Certified correlations of the spin-(2, ½) Heisenberg comb

Each cell n ∈ ℤ has spins aₙ and bₙ of lengths 2 and ½ (ħ = 1), and

H = Σₙ [aₙ·aₙ₊₁ − 0.25 aₙ·bₙ].

Bound the mean of O = bₙ·aₙ₊₁, averaged over n, in every ground state, and then other correlations.

Bounds, including those on probabilities, are rounded outwards (lower ones down, upper ones up). Widths and probabilities come from the printed bounds.

The spectrum of O runs from −1.5 to 1. A matrix-product state of bond dimension χ = 48 has energy at most U = −4.9557 per cell. A ground state of H is a trial state for H + tΣₙO, so if that operator's energy is at least L(t), then t⟨O⟩ ≥ L(t) − U.

For t = 2, that operator is the sum of the translates of

K = 0.5 a₁·a₂ + 0.5 a₂·a₃ + 0.1 a₁·b₁ − 0.35 a₂·b₂ + 1.4 b₁·a₂ + 0.6 b₂·a₃.

The lowest sectors of K begin at −6.764 for total spin 1, −7.7841 for 2 and −6.417 for 3. So ⟨O⟩ ≥ (−7.785 + 4.9557)/2 ≥ −1.415.

For t = −0.25, take

K = 0.5 a₁·a₂ + 0.5 a₂·a₃ − 0.111 a₁·b₁ − 0.139 a₂·b₂ − 0.139 b₁·a₂ − 0.111 b₂·a₃.

The lowest sectors of K begin at −5.0162 for total spin 1, −5.011 for 2 and −5.014 for 3. So ⟨O⟩ ≤ (−5.017 + 4.9557)/(−0.25) ≤ 0.246.

Averaged over translations, any state's density matrix on the consecutive sites b₁, a₂, b₂, a₃, b₃, a₄, b₄ (written b₁…b₄) has equal marginals on its first and last five spins. Minimizing the energy over all such matrices, at round values of t picked with hindsight from the optimization below, gives:

t | L(t) | ⟨O⟩
−0.5 | −5.124 | ≤ 0.337
−0.2 | −5.0130 | ≤ 0.287
−0.1 | −5.0564 | ≤ 1.007
0.5 | −5.686 | ≥ −1.461
1 | −6.336 | ≥ −1.381
2 | −7.733 | ≥ −1.389

With t optimized for each side, and shown rounded, the interval closes as follows. Each row rests on separate certificates, which are not printed. At infinite t, H drops out, which leaves a bound on O alone, such as an end of its spectrum. Widths are fractions of the operator's spectral range.

best cluster tried of each length, by L(0) | L(0) | best t (lower, upper) | ⟨O⟩ | width | time
a₁b₁a₂ | −6.078 | ∞, −∞ | −1.5 to 1 | 100% | 0.09 s
a₁…b₂ | −6.078 | ∞, −∞ | −1.5 to 1 | 100% | 0.1 s
a₁…a₃ | −5.191 | 1.744, −0.2754 | −1.413 to 0.218 | 65% | 0.2 s
a₁…b₃ | −5.136 | 1.24, −0.283 | −1.390 to 0.212 | 64% | 0.4 s
b₁…b₄ | −5.134 | 1.231, −0.2995 | −1.377 to 0.203 | 63% | 0.9 s

Without any U, b₁…b₄ allows −1.5 to 1; with U = −4.24999 (χ = 1), −1.5 to 1; with U = −4.824 (χ = 2), −1.452 to 0.583; with U = −4.926 (χ = 4), −1.399 to 0.299.

The same method bounds other means. The last two columns, from the density matrix that gives L(0) and from the trial state, are uncertified.

operator | spectral range | proved on b₁…b₄ | width | at L(0) | trial state
aₙ·aₙ₊₁ | 10 | −5.001 to −4.705 | 3.0% | −4.932 | −4.736
aₙ·bₙ | 2.5 | −0.169 to 1 | 47% | 0.809 | 0.878
bₙ·aₙ₊₁ | 2.5 | −1.377 to 0.203 | 63% | −0.876 | −0.916
bₙ·bₙ₊₁ | 1 | −0.501 to 0.25 | 75% | −0.432 | −0.295
bₙ·aₙ₊₂ | 2.5 | −0.292 to 1 | 52% | 0.807 | 0.856
aₙ·aₙ₊₂ | 10 | 3.184 to 4 | 8.2% | 4.000 | 3.548
bₙ·bₙ₊₂ | 1 | −0.75 to 0.25 | 100% | 0.250 | 0.248
aₙ·bₙ₊₂ | 2.5 | −0.410 to 1 | 56% | 0.807 | 0.856
bₙ·aₙ₊₃ | 2.5 | −1.446 to 0.417 | 75% | −0.876 | −0.853

These averages over n have consequences. The spins aₙ and aₙ₊₁ are entangled for at least some n, as −4.705 < −4, the limit for separable states. The spins aₙ and bₙ add up to 3/2 with mean probability 0.0 to 46.8%. The signs of ⟨aₙ·bₙ⟩, ⟨bₙ·aₙ₊₁⟩, ⟨bₙ·bₙ₊₁⟩, ⟨bₙ·aₙ₊₂⟩, ⟨bₙ·bₙ₊₂⟩, ⟨aₙ·bₙ₊₂⟩ and ⟨bₙ·aₙ₊₃⟩ stay open.